Onsager's lower bound for Db²⁹⁺

The dubnium ion Db²⁹⁺ has 76 electrons and a fixed nucleus, with H = Σᵢ(−½∇ᵢ² − 105/rᵢ) + W (continuum, nonrelativistic, atomic units), where W sums 1/rᵢⱼ over 2850 pairs. Bound its lowest energy E by replacing W with a one-electron potential.

Bounds are rounded outwards (lower ones down, upper ones up). Gaps and percentages come from the printed numbers.

The Hartree–Fock determinant [Xe] 4f¹⁴ 5d⁸ ³F gives E ≤ −34787. Its repulsion, 10633, is a spherical Hartree energy of 11137 less X = 504 for exchange and self-interaction. Dropping W leaves hydrogenic shells with 2, 8, 18, 32 and 16 electrons, so E ≥ −105²(2/2 + 8/8 + 18/18 + 32/32 + 16/50) = −47628.

Smear each electron into a unit cloud ∝ exp(−|x − xᵢ|²/s²). By Newton's theorem two clouds repel by at most 1/rᵢⱼ, and the 76 clouds minus any screening charge σ have positive Coulomb energy, a square that we drop. If σ is a sum of Gaussians with charges q and radii a,

W ≥ Σᵢu(rᵢ) − D,  u(r) = Σq erf(r/√(a² + s²))/r − 1/(√(2π)s),  D = ΣΣqq′/√(π(a² + a′²)).

The electrons are now independent, so E is at least the sum of the 76 lowest levels of −½∇² − 105/r + u, less D. One Gaussian, with q = 64.4, a = 0.17 and s = 0.044, makes u = 64.4 erf(r/√0.030836)/r − 1/(0.044√(2π)) and D = 64.4²/(0.17√(2π)) ≤ 9732.69. Sturm counts bound the levels from below, per electron: 1s² −5108.97, 2s² −989.63, 2p⁶ −985.11, 3s² −278.96, 3p⁶ −271.28, 3d¹⁰ −254.72, 4s² −108.30, 4p⁶ −102.76, 4d¹⁰ −90.77, 4f¹⁴ −69.95, 5s² −62.90, 5p⁶ −60.39, 5d⁸ −55.31, so E ≥ −26491.44 − 9732.69 ≥ −36225.

Mean radii run from 0.014 to 0.61, so let each electron take, at each r, the allowed s that makes u largest. Each row refits the parameters (the first four rows start from the later ones), and its gap is measured from −34787.

Gaussians in σ | total charge | allowed widths | E ≥ | gap | gap/X | seconds
1 | 64.4 | 0.044 | −36225 | 1438 | 2.85 | 1
5 | 75.86 | 0.036 | −35738 | 951 | 1.89 | 1
4 | 76.2 | 0.021, 0.067 | −35434 | 647 | 1.28 | 2
5 | 75.94 | 0.017, 0.038, 0.091 | −35356 | 569 | 1.13 | 2
1 | 60.9 | all | −35972 | 1185 | 2.35 | 0.7
2 | 72 | all | −35346 | 559 | 1.11 | 0.9
3 | 74.5 | all | −35286 | 499 | 0.990 | 2
4 | 75.8 | all | −35275 | 488 | 0.968 | 3
5 | 76.1 | all | −35274 | 487 | 0.966 | 4

Of the first row's gap, more Gaussians alone remove 34%, free widths alone 18%, and both 66%.

With the single width 0.036, (q, a) = (0.76, 0.036), (3.9, 0.044), (14.4, 0.082), (32.4, 0.21), (24.4, 0.46) gives D ≤ 10561.92 and, per electron, the lower bounds 1s² −5021.61, 2s² −936.44, 2p⁶ −923.18, 3s² −271.42, 3p⁶ −260.79, 3d¹⁰ −236.84, 4s² −99.87, 4p⁶ −94.27, 4d¹⁰ −82.67, 4f¹⁴ −65.75, 5s² −50.37, 5p⁶ −47.86, 5d⁸ −42.95, so E ≥ −25175.22 − 10561.92 ≥ −35738.

The last row's (q, a) = (1.5, 0.013), (4.9, 0.035), (13.5, 0.085), (32.5, 0.21), (23.7, 0.48) gives D ≤ 11017.47 (the unrounded sum of self-energies near 69.0, 274, 855, 2007, 467 and cross terms near 222, 266, 261, 83.5, 812, 844, 272, 2185, 741, 1659). At a few radii, with one term for each Gaussian and the smeared electron's self-energy last, adding the terms as rounded:

r | best s | u(r) | screened charge 105 − ru
0.01 | 0.010 | 92 + 148 + 177 + 174 + 56 − 40 = 607 | 98.9
0.02 | 0.013 | 66 + 135 + 174 + 174 + 56 − 31 = 574 | 93.5
0.05 | 0.021 | 29.9 + 89.8 + 156.8 + 170.6 + 55.5 − 19.0 = 483.6 | 80.8
0.1 | 0.034 | 15.0 + 48.8 + 118.5 + 160.5 + 54.8 − 11.7 = 385.9 | 66.4
0.2 | 0.058 | 7.5 + 24.5 + 67.1 + 130.9 + 52.3 − 6.9 = 275.4 | 49.9
0.5 | 0.15 | 3.00 + 9.80 + 27.00 + 64.60 + 39.83 − 2.66 = 141.57 | 34.2
1 | 0.35 | 1.50 + 4.90 + 13.50 + 32.48 + 23.29 − 1.14 = 74.53 | 30.5

Its lowest levels, beside those of the bare nucleus:

subshell | electrons | −105²/2n² | level ≥ | running sum
1s | 2 | −5513 | −4920.70 | −9841.40
2s | 2 | −1378 | −908.02 | −11657.44
2p | 6 | −1378 | −885.23 | −16968.82
3s | 2 | −613 | −263.83 | −17496.48
3p | 6 | −613 | −251.98 | −19008.36
3d | 10 | −613 | −229.36 | −21301.96
4s | 2 | −345 | −94.01 | −21489.98
4p | 6 | −345 | −88.18 | −22019.06
4d | 10 | −345 | −77.10 | −22790.06
4f | 14 | −345 | −61.54 | −23651.62
5s | 2 | −221 | −42.55 | −23736.72
5p | 6 | −221 | −39.90 | −23976.12
5d | 8 | −221 | −35.02 | −24256.28

So E ≥ −24256.28 − 11017.47 ≥ −35274, and the gap of 487 is 1.4% of the upper bound's size and 4.6% of the repulsion. Deleting each Gaussian in turn, without refitting, costs 61, 320, 1109, 2397 and 492.

Evaluating each step in the determinant splits the gap (uncertified):

source | first row | last row
smearing | 602 | 211
square: clouds about their spherical mean | 369 | 271
square: that mean minus σ | 395 | 1
the rest: orbital relaxation, mesh and rounding | 72 | 4

The hole energy, u minus the potential of σ, stands in for exchange. Per electron:

orbital | ⟨r⟩ | s there | exchange | hole energy | ratio
1s | 0.014 | 0.011 | −37.1 | −57.2 | 1.5
2s | 0.060 | 0.024 | −15.7 | −27.3 | 1.7
2p | 0.050 | 0.021 | −15.7 | −30.2 | 1.9
3s | 0.15 | 0.046 | −8.25 | −14.9 | 1.8
3p | 0.14 | 0.044 | −8.12 | −15.7 | 1.9
3d | 0.12 | 0.039 | −8.00 | −16.6 | 2.1
4s | 0.31 | 0.085 | −4.54 | −8.26 | 1.8
4p | 0.30 | 0.082 | −4.39 | −8.43 | 1.9
4d | 0.29 | 0.080 | −4.14 | −8.55 | 2.1
4f | 0.27 | 0.074 | −3.74 | −8.64 | 2.3
5s | 0.58 | 0.17 | −2.13 | −4.20 | 2.0
5p | 0.59 | 0.18 | −1.95 | −4.16 | 2.1
5d | 0.61 | 0.19 | −1.68 | −4.01 | 2.4

Summed over the determinant's electrons, hole energies overshoot exchange by 40, 110, 145, 144 and 36 in shells n = 1, 2, 3, 4 and 5. The gap is 14 times the 5d orbital's binding energy, 34.0, far too coarse for ionization energies.